N-representability conditions along a potential curve: starting from two C–H σ bonds and one unpaired electron of the radical CC(C)[SiH2] with its C3–H9, C3–H10 and C3–H11 bonds stretched to 1.25 Å

We compare three geometries.
A. The radical C₃H₉Si (SMILES CC(C)[SiH2], with its heavy atoms numbered from the left), with its C3–H9, C3–H10 and C3–H11 bonds stretched from 1.09 to 1.25 Å.
B. The radical C₃H₉Si, with its C3–H9, C3–H10 and C3–H11 bonds stretched from 1.09 to 1.45 Å.
C. The radical C₃H₉Si, with its C3–H9, C3–H10 and C3–H11 bonds stretched from 1.09 to 1.75 Å.

We keep 5 electrons in 5 atom-centred combinations of ROHF/cc-pVDZ orbitals of the doublet, and freeze the other 36. They are 1 = sp(C3→H11), 2 = s(H11), 3 = sp(C3→H10), 4 = s(H10), 5 = sp(Si).

H = Σ h_pq E_pq + ½ Σ (pq|rs)(E_pq E_rs − δ_qr E_ps), where E_pq = a_p†a_q + b_p†b_q, and a and b annihilate up and down electrons. Our bounds are for this finite model, defined by these rounded integrals, with h_pq = h_qp, (pq|rs) = (qp|rs) = (rs|pq) and all others zero. Repulsion integrals under 3 were replaced by their mean field. All energies are in millihartree. H leaves out the nuclear repulsion and the frozen electrons' energy, which change with the geometry, so only the gaps can be compared between geometries. Each integral is given at A/B/C.
h11 = −1996/−1891/−1756, h22 = −1612/−1533/−1418, h33 = −1989/−1882/−1744, h44 = −1576/−1497/−1380, h55 = −933/−925/−916, h12 = −315/−229/−143, h13 = −134/−129/−105, h14 = −42/−28/−16, h15 = 4/4/2, h23 = −38/−24/−15, h24 = −29/−21/−16, h25 = 3/3/5, h34 = −311/−226/−140, h35 = −2/−2/−3, h45 = −3/−2/0
(11|11) = 765/731/684, (11|22) = 455/411/355, (11|33) = 621/589/551, (11|44) = 346/312/272, (11|55) = 172/172/172, (22|22) = 764/722/668, (22|33) = 346/312/272, (22|44) = 240/214/184, (22|55) = 157/153/148, (33|33) = 768/734/685, (33|44) = 456/411/355, (33|55) = 164/163/163, (44|44) = 762/719/664, (44|55) = 126/122/117, (55|55) = 411/412/413
(12|12) = 14/12/10, (13|13) = 61/55/48, (14|14) = 5/3/3, (23|23) = 5/3/0, (34|34) = 14/12/10
(11|12) = 0/−5/−9, (11|13) = 28/25/19, (11|14) = 15/12/9, (11|23) = 4/0/0, (11|24) = 0/0/3, (11|34) = −23/−23/−22, (11|35) = 5/5/5, (22|12) = 18/8/0, (22|13) = 21/17/12, (22|14) = 11/9/6, (22|23) = −15/−13/−8, (22|24) = −3/0/0, (22|34) = −6/−5/−5, (33|12) = −23/−22/−22, (33|13) = 28/25/19, (33|14) = 4/0/0, (33|15) = 0/0/3, (33|23) = 15/12/8, (33|24) = 0/0/3, (33|25) = 0/0/−3, (33|34) = 0/−5/−9, (33|35) = 5/5/4, (44|12) = −6/−5/−5, (44|13) = 21/17/11, (44|14) = −15/−12/−8, (44|23) = 10/8/6, (44|24) = −4/0/0, (44|34) = 18/8/0, (55|13) = −9/−9/−8, (55|14) = 3/3/0, (55|34) = −4/−3/−4, (55|35) = 0/0/3
(12|13) = 5/3/0, (13|14) = −5/−4/−4, (13|23) = −5/−5/−4, (13|34) = 5/3/0

We want one set of conditions that bounds the energy E of the lowest doublet well at all three geometries. Which are needed where? The variational 2-RDM (two-electron reduced density matrix) lower bound, or bootstrap, is a semidefinite program. Its unknowns are the one- and two-body moments (expectation values), and it minimizes ⟨H⟩ under conditions that the true state meets. The moments that it finds, the minimizer, need not be those of any state. They can be taken real, and averaged over spin rotations. For an open shell, averaging over rotations makes the program smaller but the bound weaker. We start with the sum rules ⟨N⟩ = 5, ⟨E_pq N⟩ = 5⟨E_pq⟩ and ⟨S²⟩ = ¾, and with ⟨O†O⟩ ≥ 0 for every O that removes two electrons (the P condition), adds two (Q) or moves one (G). At each step we try further conditions, going on to larger ones, up to a limit, if none gains much. We shortlist them by their results, and from that list keep the cheapest that lowers the largest gap at least three quarters as much as the best.

For orbital 1, say, α1 = a1†a1, β1 = b1†b1, α1′ = 1 − α1, n1 = E11, q1 = n1 − 1, S1 is its spin, and s1 projects on single occupation. Numbers are computed in floating point unless they are called proved. Proved bounds are rounded outwards. Unproved energies and gains can be off by 1 in their last digit, as we round them so that they add up. Working uses the printed numbers, an expectation value given without working uses the unrounded moments, and a 0 may be a small number rounded.

The upper bounds come from trial states. Their main configurations are given as the number of electrons in each orbital, with their weights rounded down.
At A, the lowest doublet eigenvector is at −6094.671, with 11111 37.2%, 11201 13.7%, 20111 13.6%, 02111 10.0%, 11021 9.9%, 02201 4.4%.
At B, the lowest doublet eigenvector is at −5626.525, with 11111 41.7%, 11201 12.2%, 20111 12.2%, 11021 10.3%, 02111 10.3%, 20021 3.8%.
At C, the lowest doublet eigenvector is at −5083.646, with 11111 49.2%, 11021 10.1%, 11201 10.0%, 20111 10.0%, 02111 10.0%, 20021 2.9%.

Step 1. P, Q and G leave gaps of 1.199, 1.410 and 1.928.

We look at A. We show a few of the moments, rounded, in units of 10⁻⁵. We mostly pick ones that differ a lot from the trial state's, or that a test below depends on.
moment | meaning | trial state | minimizer
S1·S2 | spin correlation of sp(C3→H11) and s(H11) | −45654 | −45910
S1·S5 | spin correlation of sp(C3→H11) and sp(Si) | −2 | 380
S2·S5 | spin correlation of s(H11) and sp(Si) | 3 | −392
S3·S4 | spin correlation of sp(C3→H10) and s(H10) | −45617 | −45874
S3·S5 | spin correlation of sp(C3→H10) and sp(Si) | −9 | −376
E31² | a pair from sp(C3→H11) to sp(C3→H10) | −671 | −1362
E32² | a pair from s(H11) to sp(C3→H10) | −613 | −1207
Against the trial state, the minimizer changes the terms of H that move no electrons by −2.01. Among the others, it saves most on moving a pair from sp(C3→H11) to sp(C3→H10) (−0.42).

To find the numbered tests, we scan thousands of simple inequalities at the minimizer, and pick a few that it breaks, favouring short ones with a large estimated gain. For contrast, we sometimes add one that it meets.

(1) The spin of s(H10) can couple to sp(C3→H10) only while that holds one electron, and S3·S4 is −¾ in a singlet and ¼ in a triplet. So S3·S4 ≥ −¾ s3.
⟨¾ s3 + S3·S4⟩ = ¾(61181) + (−45874) = 11.75, so it holds. The trial state gives 64.

Erdahl's T2 condition is ⟨O†O + OO†⟩ ≥ 0 for any sum O of products of a creator followed by two annihilators. The three-body terms cancel.
(2) This tests the amplitude for moving an electron from sp(C3→H11) to s(H10) with the T2 operators u = b3†a3a4, v = b2†a1a2 and w = b1†a1a4, writing (u,v) for ⟨u†v + vu†⟩.
(u,u) = ⟨α3β3′α4 + α3′β3α4′⟩ = ⟨β3 − α3β3 + α3α4 − β3α4⟩ = 53052 − 22462 + 18 − 30600 = 8
(v,v) = ⟨α1α2β2′ + α1′α2′β2⟩ = ⟨β2 + α1α2 − α1β2 − α2β2⟩ = 47147 + 14 − 30620 − 16514 = 27
(w,w) = ⟨α1β1′α4 + α1′β1α4′⟩ = ⟨β1 − α1β1 + α1α4 − β1α4⟩ = 52848 − 22233 + 24982 − 26010 = 29587
(u,v) = 0
(u,w) = ⟨−a1†b3†b1a3⟩ = 1031
(v,w) = ⟨−a4†b2†b1a2⟩ = 713
For O = 20u + 10v − w, (O,O) = 400(8) + 100(27) + 29587 + 400(0) − 40(1031) − 20(713) = −20013, which is impossible. The trial state gives 6181. Mixing in 20013/26194 ≈ 76% of the trial state would repair it, so alone it can close at most that much of the gap.

We look at B. The unit is now 10⁻⁴.
moment | meaning | trial state | minimizer
S1·S5 | spin correlation of sp(C3→H11) and sp(Si) | 0 | 46
S3·S4 | spin correlation of sp(C3→H10) and s(H10) | −4811 | −4839
S3·S5 | spin correlation of sp(C3→H10) and sp(Si) | −2 | −47
E53 | an electron from sp(C3→H10) to sp(Si) | −97 | −115
E31² | a pair from sp(C3→H11) to sp(C3→H10) | −39 | −145
Against the trial state, the minimizer changes the terms of H that move no electrons by −2.27. Among the others, it saves most on moving a pair from sp(C3→H11) to sp(C3→H10) (−0.58).

(3) X = α3 + α4 + α5 − β3 − β4 takes integer values, so X(X − 1) ≥ 0.
⟨½X(X − 1)⟩ = ⟨β3 + β4 − α3β3 + α3α4 − β3α4 − α3β4 + β3β4 + α3α5 − β3α5 − α4β4 + α4α5 − β4α5⟩ = 5147 + 4853 − 1915 + 10 − 3236 − 3236 + 10 + 2558 − 2589 − 1612 + 2414 − 2440 = −36, which is impossible. The trial state gives 33.

We look at C.
moment | meaning | trial state | minimizer
S1·S3 | spin correlation of sp(C3→H11) and sp(C3→H10) | 178 | 237
S2·S4 | spin correlation of s(H11) and s(H10) | 115 | 176
S3·S4 | spin correlation of sp(C3→H10) and s(H10) | −5190 | −5220
E53 | an electron from sp(C3→H10) to sp(Si) | −113 | −146
E31² | a pair from sp(C3→H11) to sp(C3→H10) | 44 | −87
Against the trial state, the minimizer changes the terms of H that move no electrons by −3.04. Among the others, it saves most on moving a pair from sp(C3→H11) to sp(C3→H10) (−0.63).

(4) This tests the amplitude for moving an electron from sp(C3→H11) to s(H10) with the T2 operators u = b3†a3a4, v = b1†a1a4 and w = b3†a1a3.
(u,u) = ⟨α3β3′α4 + α3′β3α4′⟩ = ⟨β3 − α3β3 + α3α4 − β3α4⟩ = 5003 − 1506 + 39 − 3519 = 17
(v,v) = ⟨α1β1′α4 + α1′β1α4′⟩ = ⟨β1 − α1β1 + α1α4 − β1α4⟩ = 5015 − 1509 + 2496 − 2672 = 3330
(w,w) = ⟨α1α3β3′ + α1′α3′β3⟩ = ⟨β3 + α1α3 − α1β3 − α3β3⟩ = 5003 + 2479 − 2321 − 1506 = 3655
(u,v) = ⟨−a1†b3†b1a3⟩ = 158
(u,w) = ⟨−a4†a1α3 + a4†a1β3⟩ = −(−259) + 11 = 270
(v,w) = ⟨−a4†b3†b1a3⟩ = −270
For O = 16u − v − w, (O,O) = 256(17) + 3330 + 3655 − 32(158) − 32(270) + 2(−270) = −2899, which is impossible. The trial state gives 1216.

T1 is like T2, but for products of three annihilators. Braces limit O to some orbitals. Three sets in braces give the orbitals for each of O's three factors. Doublet or quartet limits O to that spin. We can ask that a few orbitals have a positive reduced density matrix, with only the electron numbers and spins that the other orbitals can complete. Its higher moments are new unknowns, shared with any other condition on those orbitals.
A condition's cost is its number of Lagrange multipliers: one for an equation or inequality, and r(r + 1)/2 for each spin block with r rows, which makes 1000 for P, Q and G. Its gain is the rise in the bound when we add it and solve again.
To search for good orbitals for a type of condition, we estimate the gains of many choices at one geometry, solve with up to three of the most promising, and list the best at that geometry. Other candidates may just take the orbitals of a numbered test. In all we solve with 21 conditions, and list 12.
condition | cost | gain at A | gain at B | gain at C | largest gap
(2) alone | 1 | 0.212 | 0.122 | 0.000 | 1.928
(2) with any coefficients | 6 | 0.234 | 0.304 | 0.046 | 1.882
(1) for every choice of orbitals | 20 | 0.000 | 0.000 | 0.000 | 1.928
T1 on {1,3,4} | 37 | 0.205 | 0.235 | 0.259 | 1.669
quartet T2 on {2,3,4} | 45 | 0.162 | 0.208 | 0.188 | 1.740
quartet T1 | 55 | 0.122 | 0.140 | 0.118 | 1.810
(4) for every choice of orbitals | 60 | 0.000 | 0.056 | 0.208 | 1.720
T2 on {1,2,3}†{2}{1,4} | 99 | 0.314 | 0.285 | 0.078 | 1.850
density matrix of {3,4,5} | 103 | 0.003 | 0.007 | 0.027 | 1.901
density matrix of {1,3,4} | 103 | 0.693 | 0.747 | 0.857 | 1.071
T2 on {1,2}†{4}{1,2,3,4} | 126 | 0.316 | 0.307 | 0.251 | 1.677
T2 on {1,3}†{1,3}{3,4} | 126 | 0.282 | 0.257 | 0.151 | 1.777
We keep the density matrix of {1,3,4}, and the gaps become 0.506, 0.663 and 1.071.

Step 2. The largest gap is at C.
moment | meaning | trial state | minimizer
q1q5 | excess electrons in sp(C3→H11) times excess electrons in sp(Si) | −1 | 0
S2·S5 | spin correlation of s(H11) and sp(Si) | 2 | 74
S3·S5 | spin correlation of sp(C3→H10) and sp(Si) | −3 | −123
E31² | a pair from sp(C3→H11) to sp(C3→H10) | 44 | 0
E31q5 | an electron from sp(C3→H11) to sp(C3→H10), times excess electrons in sp(Si) | 0 | 16

(5) This tests the amplitude for moving an electron from sp(C3→H11) to sp(C3→H10) with the T2 operators u = b1†a5b5 and v = b3†a5b5.
(u,u) = ⟨β1′α5β5 + β1α5′β5′⟩ = ⟨β1 − β1α5 − β1β5 + α5β5⟩ = 5013 − 2488 − 2526 + 4 = 3
(v,v) = ⟨β3′α5β5 + β3α5′β5′⟩ = ⟨β3 − β3α5 − β3β5 + α5β5⟩ = 5006 − 2543 − 2461 + 4 = 6
(u,v) = ⟨b3†b1 − b3†b1α5 − b3†b1β5⟩ = 595 − 416 − 187 = −8
For O = u + v, (O,O) = 3 + 6 + 2(−8) = −7, which is impossible. The trial state gives 3.9.

We solve with 15 conditions, and list 7.
condition | cost | gain at A | gain at B | gain at C | largest gap
T2 on {1,3}†{5}{5} | 3 | 0.001 | 0.005 | 0.008 | 1.063
(5) with any coefficients | 3 | 0.001 | 0.005 | 0.008 | 1.063
T1 on {1,2,3} | 37 | 0.037 | 0.042 | 0.079 | 0.992
quartet T2 on {1,2,3} | 45 | 0.057 | 0.077 | 0.123 | 0.948
quartet T1 | 55 | 0.063 | 0.079 | 0.124 | 0.947
quartet T2 on {1,4}†{1,3,4}{2,3,4} | 78 | 0.177 | 0.176 | 0.151 | 0.920
density matrix of {1,2,3} | 103 | 0.173 | 0.255 | 0.490 | 0.581
We keep the density matrix of {1,2,3}, and the gaps become 0.333, 0.408 and 0.581.

Step 3. The largest gap is at C.
moment | meaning | trial state | minimizer
q1q5 | excess electrons in sp(C3→H11) times excess electrons in sp(Si) | −1 | 2
S2·S5 | spin correlation of s(H11) and sp(Si) | 2 | 86
S3·S5 | spin correlation of sp(C3→H10) and sp(Si) | −3 | −86
E53 | an electron from sp(C3→H10) to sp(Si) | −113 | −171
E41q5 | an electron from sp(C3→H11) to s(H10), times excess electrons in sp(Si) | 0 | 21

(6) This tests the amplitude for moving an electron from sp(C3→H11) to s(H10) with the T2 operators u = b1†a5b5 and v = b4†a5b5.
(u,u) = ⟨β1′α5β5 + β1α5′β5′⟩ = ⟨β1 − β1α5 − β1β5 + α5β5⟩ = 5018 − 2496 − 2526 + 8 = 4
(v,v) = ⟨β4′α5β5 + β4α5′β5′⟩ = ⟨β4 − β4α5 − β4β5 + α5β5⟩ = 4991 − 2512 − 2479 + 8 = 8
(u,v) = ⟨b4†b1 − b4†b1α5 − b4†b1β5⟩ = 15 − 18 − 8 = −11
For O = u + v, (O,O) = 4 + 8 + 2(−11) = −10, which is impossible. The trial state gives 3.6. So alone it can close at most 10/13.6 ≈ 74% of the gap.

T2′ extends T2 by letting each of its two squares add its own single annihilators, on any of the same orbitals, to O.
We solve with 25 conditions, and list 10.
condition | cost | gain at A | gain at B | gain at C | largest gap
(6) alone | 1 | 0.001 | 0.002 | 0.007 | 0.574
T2 on {1,4}†{5}{5} | 3 | 0.001 | 0.002 | 0.008 | 0.573
quartet T1 on {1,2,3,4} | 10 | 0.066 | 0.085 | 0.080 | 0.501
quartet T2 on {3,4,5} | 45 | 0.002 | 0.002 | 0.000 | 0.581
T2 on {1,3,5}†{5}{3,5} | 51 | 0.007 | 0.022 | 0.059 | 0.522
quartet T2 on {2,4}†{1,2,3}{2,3,4} | 78 | 0.095 | 0.094 | 0.069 | 0.512
density matrix of {1,3,5} | 103 | 0.037 | 0.067 | 0.124 | 0.457
T2′ on {1,2,3}†{5}{2,5} | 159 | 0.029 | 0.062 | 0.107 | 0.474
T1 on {1,2,3,4} | 220 | 0.165 | 0.188 | 0.228 | 0.353
quartet T2 on {1,2,3,4} | 300 | 0.172 | 0.197 | 0.222 | 0.359
We keep T1 on {1,2,3,4}, and the gaps become 0.168, 0.220 and 0.353.

Step 4. The largest gap is at C.
moment | meaning | trial state | minimizer
q1q4 | excess electrons in sp(C3→H11) times excess electrons in s(H10) | 254 | 266
S3·S5 | spin correlation of sp(C3→H10) and sp(Si) | −3 | −52
S4·S5 | spin correlation of s(H10) and sp(Si) | 3 | 76
E53 | an electron from sp(C3→H10) to sp(Si) | −113 | −216
E51E35 | electrons from sp(C3→H11) to sp(Si) and from sp(Si) to sp(C3→H10) | −598 | 232

(7) This tests the amplitude for moving two electrons from sp(C3→H11) to s(H11) and sp(C3→H10) with the T2 operators u = b1†a3a4, v = b2†a1a4 and w = b5†a4a5.
(u,u) = ⟨β1′α3α4 + β1α3′α4′⟩ = ⟨β1 − β1α3 − β1α4 + α3α4⟩ = 5020 − 2355 − 2646 + 42 = 61
(v,v) = ⟨α1β2′α4 + α1′β2α4′⟩ = ⟨β2 − α1β2 + α1α4 − β2α4⟩ = 4981 − 3514 + 2499 − 2370 = 1596
(w,w) = ⟨α4α5β5′ + α4′α5′β5⟩ = ⟨β5 + α4α5 − α4β5 − α5β5⟩ = 5001 + 2521 − 2470 − 5 = 5047
(u,v) = ⟨−a3†b2†b1a1⟩ = −306
(u,w) = ⟨a3†b5†b1a5⟩ = 276
(v,w) = ⟨a5†b2†b5a1⟩ = 19
For O = 20u + 4v − w, (O,O) = 400(61) + 16(1596) + 5047 + 160(−306) − 40(276) − 8(19) = −5169, which is impossible. The trial state gives 6254.

We solve with 22 conditions, and list 11.
condition | cost | gain at A | gain at B | gain at C | largest gap
(7) with any coefficients | 6 | 0.000 | 0.000 | 0.005 | 0.348
quartet T1 | 55 | 0.057 | 0.068 | 0.081 | 0.272
quartet T2 on {1,2,3,5}†{1,3}{2,3} | 78 | 0.001 | 0.001 | 0.003 | 0.350
T2 on {5}†{2,4}{1,3,4} | 81 | 0.002 | 0.003 | 0.006 | 0.347
T1 on {1,3,4,5} | 220 | 0.021 | 0.024 | 0.030 | 0.323
quartet T2 on {1,3,4,5} | 300 | 0.026 | 0.028 | 0.019 | 0.334
T2 on {1,2,3,4,5}†{5}{1,3,5} | 380 | 0.012 | 0.019 | 0.033 | 0.320
quartet T2 on {1,2,3}†{1,3,4,5}{2,3,4,5} | 465 | 0.100 | 0.113 | 0.102 | 0.251
quartet T2 on {1,2,3,4,5}†{1,3,4}{2,3,4} | 465 | 0.078 | 0.089 | 0.096 | 0.257
T2′ on {3,4,5} | 606 | 0.006 | 0.007 | 0.007 | 0.346
all of T1 | 875 | 0.138 | 0.170 | 0.225 | 0.128
We keep all of T1, and the gaps become 0.030, 0.050 and 0.128.

The non-parallelity error, the largest gap less the smallest, has gone from 0.729 to 0.098. For comparison, P, Q and G would leave 0.061, 0.113 and 0.210 with all of T1 at a cost of 875, or 0.002, 0.008 and 0.035 with all of T2′ at a cost of 10455.

For the member of the multiplet with Sz = S, which S₊ annihilates, instead of the average over rotations, P, Q and G alone would cost 2795 and leave an energy gap of 1.088 at A, 1.266 at B and 1.738 at C.

For the conditions that we kept, the Lagrange multipliers write H as a constant plus terms with nonnegative expectation values (a sum-of-squares certificate, too long to print). Rounding them and the trial states, checking in exact arithmetic and rounding the result outwards proves −6094.701 ≤ E(A) ≤ −6094.670, −5626.576 ≤ E(B) ≤ −5626.525 and −5083.774 ≤ E(C) ≤ −5083.645.
Evaluating the certificate in the trial state shows where the remaining gap at C is, rounded so as to add up: 0.008 in P, 0.014 in Q, 0.054 in G, 0.006 in the density matrix of {1,3,4}, 0.004 in the density matrix of {1,2,3} and 0.042 in all of T1. The other condition has under 0.001.